Seven pairs in 14 levels with a shell gap, with constant pairing

A grain has 14 twofold levels at ε₁, …, ε₁₄ = 0, 1, 2, 3, 4, 5, 6, 11, 12, 13, 14, 15, 16, 17. With b_i† creating a pair in level i and n_i = b_i†b_i = 0 or 1, H = Σ 2ε_i n_i − Σ G_ij b_i†b_j, where G_ij = 0.8 for all i and j. Bound the lowest energy E of 14 electrons that are all paired (3,432 states).

Bounds are rounded outwards (lower ones down, upper ones up). Gaps come from the printed numbers.

The best single filling of seven levels gives E ≤ 42 − 5.6 = 36.4. Second-order perturbation theory lowers that by 0.8²/10 + 0.8²/12 + 0.8²/12 + 0.8²/14 + … (49 terms) ≈ 1.539, to 34.861, which the bounds below show to be over E. ⟨H⟩ is linear in the positive matrix P_ij = ⟨b_i†b_j⟩ of trace 7, and a single pair's energies are ≥ −3.01, 1.04, 3.21, 5.31, …, so E ≥ 7·(−3.01) = −21.07. Yang's cap of 7·8/14 = 4 on P's eigenvalues gives E ≥ 4·(−3.01) + 3·1.04 ≥ −8.92.

Projected BCS gives E ≤ 33.378 and diagonalization gives E ≤ 33.232, a gain of 3.168 on the single filling, and gaps are shares of that. Minimizing ⟨H⟩ under more and more conditions that every state obeys (⪰ 0 marks a Gram matrix) gives lower bounds:
(1) P ⪰ 0, ⟨n_i⟩ ≤ 1 and Σ⟨n_i⟩ = 7 (105 moments, 40 ms): E ≥ −9.247, gap 1341%. This optimum has |P(1,2)| = 1.00, above √((1 − ⟨n₁⟩)(1 − ⟨n₂⟩)) = √((1 − 1.00)(1 − 1.00)), which (2) forbids.
(2) Holes, ⟨b_i b_j†⟩ ⪰ 0 (105 moments, 40 ms): E ≥ 32.197, gap 33%.
(3) Positive density matrices for all 91 sets of two levels (196 moments, 0.3 s): E ≥ 32.197, no gain to these digits.
(4) ⟨n_i n_j⟩ ⪰ 0 and Σ_j ⟨n_i n_j⟩ = 7⟨n_i⟩ (196 moments, 0.3 s): E ≥ 33.048, gap 5.8%.
(5) The 28 matrices ⟨m b_i†b_j + (1 − m) b_j b_i†⟩ ⪰ 0, with m = n_k or 1 − n_k and i, j ≠ k (196 moments, 0.4 s): E ≥ 33.048, no gain to these digits.
(6) Both halves of (5) separately, with Σ_(k≠i,j) ⟨n_k b_i†b_j⟩ = 6 P_ij for i ≠ j (1,288 moments, 2 s): E ≥ 33.068, gap 5.2%.
At (5), dropping (2) gives 32.950, (3) gives 32.197 and (4) gives 32.251.

Some of the moments at some of these optima (uncertified), beside the trial states':
optimum | (1) | (2) | (4) | (6) | projected BCS | diagonalization
⟨n₁⟩ | 1.00 | 0.94 | 0.97 | 0.97 | 0.98 | 0.98
⟨n₄⟩ | 1.00 | 0.88 | 0.95 | 0.95 | 0.96 | 0.96
⟨n₅⟩ | 1.00 | 0.85 | 0.94 | 0.94 | 0.95 | 0.95
⟨n₆⟩ | 0.89 | 0.80 | 0.92 | 0.92 | 0.93 | 0.93
⟨n₇⟩ | 0.55 | 0.75 | 0.89 | 0.89 | 0.91 | 0.91
⟨n₈⟩ | 0.13 | 0.25 | 0.11 | 0.11 | 0.09 | 0.09
⟨n₉⟩ | 0.11 | 0.20 | 0.08 | 0.08 | 0.07 | 0.07
⟨n₁₀⟩ | 0.09 | 0.15 | 0.06 | 0.06 | 0.05 | 0.05
⟨n₁₁⟩ | 0.07 | 0.12 | 0.05 | 0.05 | 0.04 | 0.04
⟨n₁₄⟩ | 0.05 | 0.06 | 0.03 | 0.03 | 0.02 | 0.02
P(7,1) | 0.74 | 0.12 | 0.05 | 0.05 | 0.04 | 0.04
P(7,6) | 0.70 | 0.22 | 0.08 | 0.08 | 0.07 | 0.07
P(7,8) | 0.26 | 0.33 | 0.20 | 0.20 | 0.15 | 0.16
P(7,9) | 0.24 | 0.29 | 0.16 | 0.16 | 0.13 | 0.14
P(7,14) | 0.16 | 0.15 | 0.07 | 0.08 | 0.08 | 0.08
P's top eigenvalue | 7.00 | 2.54 | 1.60 | 1.59 | 1.48 | 1.52

In all, E is 33.068 to 33.232, with the lower bound from step (6), whose own certificate isn't printed. Other sectors are bounded by separate runs of step (6) and of the trial states. A single electron added to level 8 blocks it and brings ε = 11, for an energy of 45.132 to 45.202, while 7 pairs have 33.068 to 33.232 and 8 have 52.479 to 52.700. The first minus the mean of the other two, an odd–even difference, is 2.166 to 2.429, so an unpaired electron in this level costs energy.